Building the Kantorovich potential of four electrons on 10 sites of a square lattice

A finite lattice model has four electrons, at most one per site. The sites are A (0,0), B (1,0), C (2,0), D (3,0), E (1,1), F (2,1), G (3,1), H (2,2), J (3,2), K (3,3):

  A B C D
    E F G
      H J
        K

The softened Coulomb pair energy 120/(r + 2) is rounded to w = 40, 35, 30, 28, 25, 24, 23, 21, 19 at squared distances r² = 1, 2, 4, 5, 8, 9, 10, 13, 18. The mean occupations are ρ = A 0.2, B 0.2, C 0.2, D 0.2, E 0.8, F 0.4, G 0.2, H 0.4, J 0.6, K 0.8. A plan is a mixture of configurations (lists of occupied sites) with these means, and V is the least mean repulsion of any plan. No quantum state with these occupations has less.

The pair energies are
   B  C  D  E  F  G  H  J  K
A 40 30 24 35 28 23 25 21 19
B    40 30 40 35 28 28 25 21
C       40 35 40 35 30 28 23
D          28 35 40 28 30 24
E             40 30 35 28 25
F                40 40 35 28
G                   35 40 30
H                      40 35
J                         40

Given any potential u on the sites, call a configuration's repulsion minus its sum of u its net energy. If c is the lowest of the 210 net energies, averaging gives V ≥ c + Σ u_i ρ_i. Start from the Hartree potential Σ_{j≠i} w_ij ρ_j, rounded: u = A 100, B 117, C 120, D 112, E 100, F 127, G 127, H 125, J 113, K 93. The lowest is ACGH, with c = 178 − 100 − 120 − 127 − 125 = −294, so V ≥ −294 + 438.2 = 144.2.

If every lowest configuration has at most k electrons in a set S, but ρ(S) > k, raising u on S by δ gains δ(ρ(S) − k), until a fuller configuration ties. Each step scans many sets for an S with a large gain. It lists the configurations that are lowest, then one that ties with them soonest and its present net energy.
1. S = EJK has ρ = 2.2 but gets none from ACGH. BDHJ has 1 there, at 181 − 117 − 112 − 125 − 113 = −286, so δ = 8. Now u = (100, 117, 120, 112, 108, 127, 127, 125, 121, 101), c = −294, V ≥ 161.8.
2. S = E has ρ = 0.8 but gets none from ACGH, BDHJ, BGHJ. BEGJ has 1 there, at 191 − 117 − 108 − 127 − 121 = −282, so δ = 12. Now u = (100, 117, 120, 112, 120, 127, 127, 125, 121, 101), c = −294, V ≥ 171.4.
3. S = EFJK has ρ = 2.6 but gets at most 2 from ACGH, BDHJ, BEGJ, BGHJ. DEFJ has 3 there, at 196 − 112 − 120 − 127 − 121 = −284, so δ = 10. Now u = (100, 117, 120, 112, 130, 137, 127, 125, 131, 111), c = −314, V ≥ 177.4.
4. S = ADHK has ρ = 1.6 but gets at most 1 from BEGJ, DEFJ. DEFK has 2 there, at 180 − 112 − 130 − 137 − 111 = −310, so δ = 4. Now u = (104, 117, 120, 116, 130, 137, 127, 129, 131, 115), c = −318, V ≥ 179.8.
5. S = ABGHJK has ρ = 2.4 but gets 1 from DEFJ, DEFK. AFJK has 3 there, at 171 − 104 − 137 − 131 − 115 = −316, so δ = 2/2 = 1. Now u = (105, 118, 120, 116, 130, 137, 128, 130, 132, 116), c = −319, V ≥ 181.2.
6. S = HK has ρ = 1.2 but gets at most 1 from AFJK, BFJK, CEJK, DEFJ, DEFK, DEHJ, DEJK, EFJK. DEHK has 2 there, at 175 − 116 − 130 − 130 − 116 = −317, so δ = 2. Now u = (105, 118, 120, 116, 130, 137, 128, 132, 132, 118), c = −321, V ≥ 181.6.
7. S = ABCEFH has ρ = 2.2 but gets at most 2 from AFJK, BFJK, CEJK, DEFK, DEHJ, DEHK, DEJK, EFJK. BFHK has 3 there, at 187 − 118 − 137 − 132 − 118 = −318, so δ = 3. Now u = (108, 121, 123, 116, 133, 140, 128, 135, 132, 118), c = −327, V ≥ 182.2.
8. S = G has ρ = 0.2 but gets none from AFJK, BFHK, BFJK, CEHJ, CEJK, DEFK, DEHJ, DEHK, EFJK. AFGK has 1 there, at 168 − 108 − 140 − 128 − 118 = −326, so δ = 1. Now u = (108, 121, 123, 116, 133, 140, 129, 135, 132, 118), c = −327, V ≥ 182.4.

The lowest configurations can now be mixed into ρ, and such a plan attains the bound:
probability | configuration | repulsion | sum of u
0.2 | AFJK | 28 + 21 + 19 + 35 + 28 + 40 = 171 | 498
0.2 | BEGK | 40 + 28 + 21 + 30 + 25 + 30 = 174 | 501
0.2 | CEHJ | 35 + 30 + 28 + 35 + 28 + 40 = 196 | 523
0.2 | DEHK | 28 + 28 + 24 + 35 + 25 + 35 = 175 | 502
0.2 | EFJK | 40 + 28 + 25 + 35 + 28 + 40 = 196 | 523
Hence V = 0.2·171 + 0.2·174 + 0.2·196 + 0.2·175 + 0.2·196 = 182.4, which is 36.8 below the mean field, Σ_{i<j} w_ij ρ_i ρ_j = 219.2. Relative to that 36.8, the gap was 104% initially, 30% after step 2, 7.1% after step 4, 2.2% after step 6 and 0.54% after step 7.